Zero-point energy of ¹²⁰Sn⁸⁰Se from local energies

The ¹Σ⁺ state of ¹²⁰Sn⁸⁰Se, not rotating, is modelled in cm⁻¹ on the whole line by

H = −0.689 d²/dx² + V, V = 39150y² + 900y³ + 900y⁴, y = 1 − e⁻ˣ < 1.

Here x = 1.4(r − 2.343) for a bond length r in Å, and the reduced mass 47.954 u gives the kinetic coefficient K = 0.689. V was fitted to CCSD(T)/def2-TZVPP energies from 2.13 to 2.66 Å (rms error 0.6 cm⁻¹ about its unrounded minimum) and made to keep a single well outside that range; the rounded numbers define H.

Enclose the lowest eigenvalue E₀, and test the spectroscopic formulas for ¹²⁰Sn⁸⁰Se against it. All claims are about this model, not about experiment.

Bounds, including any figure marked "at least", are rounded outwards (lower ones down, upper ones up). Slacks and percentages come from the printed numbers.

Expanding, V = 39150(x² − 0.977x³ + 0.5718x⁴ + …). Perturbation theory then gives levels Y₀₀ + ωₑ(v + ½) − ωₑxₑ(v + ½)², with ωₑ = 2√(0.689·39150) = 328.4773965, ωₑxₑ = 0.6421655 and Dunham's constant Y₀₀ = 0.0038801.

A Morse curve D(y − η)² has levels (2v + 1)√(KD)(1 − η) − K(v + ½)². With D = 38930.6 and η = −3.6×10⁻⁵, V minus that curve is about −5.045×10⁻⁵ − 2.803y + 219.4y² + 900y³ + 900y⁴, which is at least −0.009 (lowest at y = 0.006). So

E₀ ≥ √(0.689·38930.6)·1.000036 − 0.689/4 − 0.009 ≥ 163.60.

For A = d/dx + W(y), H = K A†A + U with U = V − KW² + K(1 − y)dW/dy, so E₀ ≥ min U. A linear W repeats the Morse comparison. A term wy² in W would cancel the 900y³ at w ≈ 2.74, and keeps U bounded below for |w| < √(900/0.689) = 36.1. Take

W = −0.48851 + 238.378y + 2.74y²,
U ≈ 164.07802 + 0.001429y − 3.716y² − 0.04858y³ + 894.8y⁴.

U has minima 164.07410 at y = −0.046 and 164.07422 at y = 0.045, so E₀ ≥ 164.0740. That removes 98% of the Morse bound's slack. It is still 0.0080 under the best upper bound below, 164.0820210. In an uncertified grid solution the discarded K⟨A†A⟩ accounts for under 10⁻⁵ cm⁻¹, and the rest is the mean of U above the bound.

From above, take φ = exp(−237.92x − 238.4e⁻ˣ). Integrating by parts, 476.8⟨yⁿ⁺¹⟩ = (0.96 − n)⟨yⁿ⟩ + n⟨yⁿ⁻¹⟩, so ⟨y⟩ = 0.002013, ⟨y²⟩ = 0.00209714652, ⟨y³⟩ = 3.8713×10⁻⁶ and ⟨y⁴⟩ = 1.31786×10⁻⁵. The kinetic energy is 0.689·237.92/2, and

E₀ ≤ ⟨H⟩ ≈ 81.9634400 + 82.1032865 + 0.0034841 + 0.0118607, at most 164.082072.

The local energy Hφ/φ ≈ 164.099 − 6.57y − 9.012y² + 900y³ + 900y⁴ has variance σ² = 0.045658. Also V ≥ 38900y², which puts E₁ above 489.5. Temple's inequality, E₀ ≥ ⟨H⟩ − σ²/(E₁ − ⟨H⟩), then lowers ⟨H⟩ by 0.045658/(489.5 − 164.082072) ≈ 0.0001403, to E₀ ≥ 164.081930.

Now multiply φ by a polynomial F(y). Any positive ψ gives Barta's bound E₀ ≥ min Hψ/ψ, which is the factorization with W = −ψ′/ψ; a linear program chooses F for it. Temple's bound uses the F of lowest energy (Ritz's). Each slack is the distance below 164.0820210, relative to the anharmonic shift |E₀ − ωₑ/2| = 0.157.

degree ≤ | Barta | slack | Temple | slack | Ritz (upper) | time
0 | 69.02 | 60500% | 164.081930 | 0.058% | 164.082072 | 300 ms
2 | 163.73 | 224% | 164.081932 | 0.057% | 164.082066 | 400 ms
4 | 164.065 | 11% | 164.0820209 | 6.4×10⁻⁵% | 164.0820210 | 400 ms
6 | 164.08171 | 0.20% | 164.0820209 | 6.4×10⁻⁵% | 164.0820210 | 700 ms
8 | 164.0820186 | 0.0015% | 164.0820209 | 6.4×10⁻⁵% | 164.0820210 | 2.9 s

Barta's certificate for degree ≤ 6 is F = 1 + 0.008557y + 0.012605y² − 0.90132y³ − 1.371y⁴ − 1.004y⁵ + 2.26y⁶. Its local energy dips to 164.081717 at y = −0.086, 164.081715 at y = −0.005, 164.081713 at y = 0.072 and 1949 at y = 1.000, while φ has an rms width of 0.046 in y. Sturm's theorem shows that neither F nor (H − 164.08171)(Fφ)/φ has a root with y ≤ 1.

Barta's bound passes Temple's for φ alone at degree 8. For ¹²⁰Sn⁸⁰Se the best enclosure is 164.0820209 ≤ E₀ ≤ 164.0820210 cm⁻¹. Hence ωₑ/2 = 164.239 is too high by at least 0.15, ωₑ/2 − ωₑxₑ/4 = 164.07816 is too low by at least 0.0038 and ωₑ/2 − ωₑxₑ/4 + Y₀₀ = 164.0820370 is too high by at least 1.5×10⁻⁵.

Gaps and ratios use the printed bounds unless stated. Intermediate decimals and uncertified values are each rounded from full precision. The final lower bound is the table's at degree 4, and the worked certificates are lower rungs.